The scattering length of the potential r²e^(−r) + 4e^(−3r) in the s wave, bounded by its Born series

In the continuum in three dimensions, H = −∇² + g v(r) (ħ = 1, mass ½), with v(r) = r²e^(−r) + 4e^(−3r). At zero energy and ℓ = 0 the radial function R approaches 1 − a/r. How tightly do N Born terms confine a at g = 1.2 and g = −0.16, and what changes with v multiplied by e^(−r)?

Bounds are rounded outwards (lower ones down, upper ones up), as is the limit on the eigenvalues x, but coefficients in formulas go to the nearest. Percentages, except shares of μ, come from the printed numbers.

Expand r R = Σ(−g)ⁿfₙ from the free solution f₀ = r. Later orders are bounded and solve −fₙ₊₁″ = v fₙ with fₙ₊₁(0) = 0. Then a = m₀g − m₁g² + m₂g³ − …, with mₙ = fₙ₊₁(∞).

v f₀ = r³e^(−r) + 4r e^(−3r)
f₁ = 656/27 − (24 + 18r + 6r² + r³)e^(−r) − (8/27 + 4r/9)e^(−3r)
m₀ = 656/27 ≈ 24.29630
v f₁ = 656r²e^(−r)/27 − (24r² + 18r³ + 6r⁴ + r⁵)e^(−2r) + 2624e^(−3r)/27 − (96 + 72r + 656r²/27 + 40r³/9)e^(−4r) − (32/27 + 16r/9)e^(−6r)
f₂ = 420791/3888 − (1312/9 + 2624r/27 + 656r²/27)e^(−r) + (315/8 + 477r/8 + 81r²/2 + 57r³/4 + 11r⁴/4 + r⁵/4)e^(−2r) − 2624e^(−3r)/243 + (1285/144 + 2735r/432 + 209r²/108 + 5r³/18)e^(−4r) + (4/81 + 4r/81)e^(−6r)
m₁ = 420791/3888 ≈ 108.2281
m₂ ≈ 508.0786, m₃ ≈ 2399.245, m₄ ≈ 11338.74, m₅ ≈ 53592.56, m₆ ≈ 253309.6

These are moments of a positive measure μ on the eigenvalues x of the Birman–Schwinger kernel K = √v (−∇²)⁻¹ √v, and a = ∫ g dμ/(1 + gx). Here Tr K = 58/9 ≈ 6.4444 and Tr K² = 14887/648 ≈ 22.974, which exceeds each x², so 0 < x < 1/0.2. For g > −0.2, Jensen's inequality for dμ shows that (656g/27)/(1 + 420791g/94464) is below a for repulsion and above it for attraction. For x dμ it gives a ≤ 656g/27 − (420791g²/3888)/(1 + 4.69451g). For (1 − 0.2x)dμ, whose mean is (m₁ − 0.2m₂)/(m₀ − 0.2m₁) ≈ 2.49462, it gives a ≥ 5.28996g/(1 + 2.49462g) + 19.0063g/(1 + 5g). With m₀m₂ − m₁² ≈ 631.10, m₀m₃ − m₁m₂ ≈ 3304.4 and m₁m₃ − m₂² ≈ 1522.0, the two-point Gauss rule sharpens the first formula to (656g/27 + 18.9850g²)/(1 + 5.23591g + 2.41164g²). Decimals are shown rounded, while these formulas, the Born sums and the bounds use unrounded ones. The tables use such rules for N moments, fixing nodes at the ends of the range as needed (Radau, Lobatto), and gaps are relative to a as found by direct integration.

At g = 1.2 the series diverges, its radius being below m₀/m₁ ≈ 0.2245:
N | Born sum | lower | upper | gap
1 | 29.16 | 4.16 | 29.2 | 474%
2 | −126.7 | 4.59 | 6.90 | 44%
3 | 751.3 | 4.84 | 5.67 | 16%
4 | −4224 | 5.252 | 5.56 | 5.8%
5 | 23990 | 5.258 | 5.2880 | 0.57%
6 | −136000 | 5.28148 | 5.2869 | 0.10%
7 | 771600 | 5.28155 | 5.281963 | 0.0078%
Direct integration (uncertified) gives 5.281913, so the upper bound has 90% of the slack at N = 4.

At g = −0.16 the sector has no bound state, since 0.16 < 0.2:
N | Born sum | lower | upper | gap
1 | −3.887 | −19.5 | −3.8 | 103%
2 | −6.658 | −17.8 | −13.5 | 28%
3 | −8.739 | −16.7 | −15.01 | 11%
4 | −10.31 | −15.61 | −15.1852 | 2.8%
5 | −11.50 | −15.204 | −15.18914 | 0.098%
6 | −12.40 | −15.18980 | −15.1892817 | 0.0034%
Direct integration (uncertified) gives −15.1892836, so the four-term sum misses by 32% and the Gauss rule by 0.027%.

With v multiplied by e^(−r):
v f₀ = r³e^(−2r) + 4r e^(−4r)
f₁ = 7/8 − (3/4 + 9r/8 + 3r²/4 + r³/4)e^(−2r) − (1/8 + r/4)e^(−4r)
m₀ = 7/8 = 0.875
v f₁ = 7r²e^(−2r)/8 + (7/2 − 3r²/4 − 9r³/8 − 3r⁴/4 − r⁵/4)e^(−4r) − (3 + 9r/2 + 25r²/8 + 5r³/4)e^(−6r) − (1/2 + r)e^(−8r)
f₂ = 104485/331776 − (21/64 + 7r/16 + 7r²/32)e^(−2r) − (581/4096 − 477r/2048 − 81r²/256 − 57r³/256 − 11r⁴/128 − r⁵/64)e^(−4r) + (743/5184 + 173r/864 + 35r²/288 + 5r³/144)e^(−6r) + (3/256 + r/64)e^(−8r)
m₁ = 104485/331776 ≈ 0.3149263
m₂ ≈ 0.1234836, m₃ ≈ 0.04917167
Now Tr K = 5/8 = 0.625 and Tr K² = 1583/9216 ≈ 0.17177, so 0 < x < 1/2.4. For g > −2.4, 0.190341g/(1 + 0.155783g) + 0.684659g/(1 + 5g/12) ≤ a ≤ 7g/8 − (104485g²/331776)/(1 + 0.392103g). At g = 1.2 that is 0.74016 ≤ a ≤ 0.74162, around the integrated 0.740960, a gap of 0.20% instead of 16%. The Gauss rule (7g/8 + 0.0931947g²)/(1 + 0.466424g + 0.0267492g²) gives a ≥ 0.740945. Numerically, the largest x is 1/2.500 instead of 1/0.2116, and its share of μ 88% instead of 94%.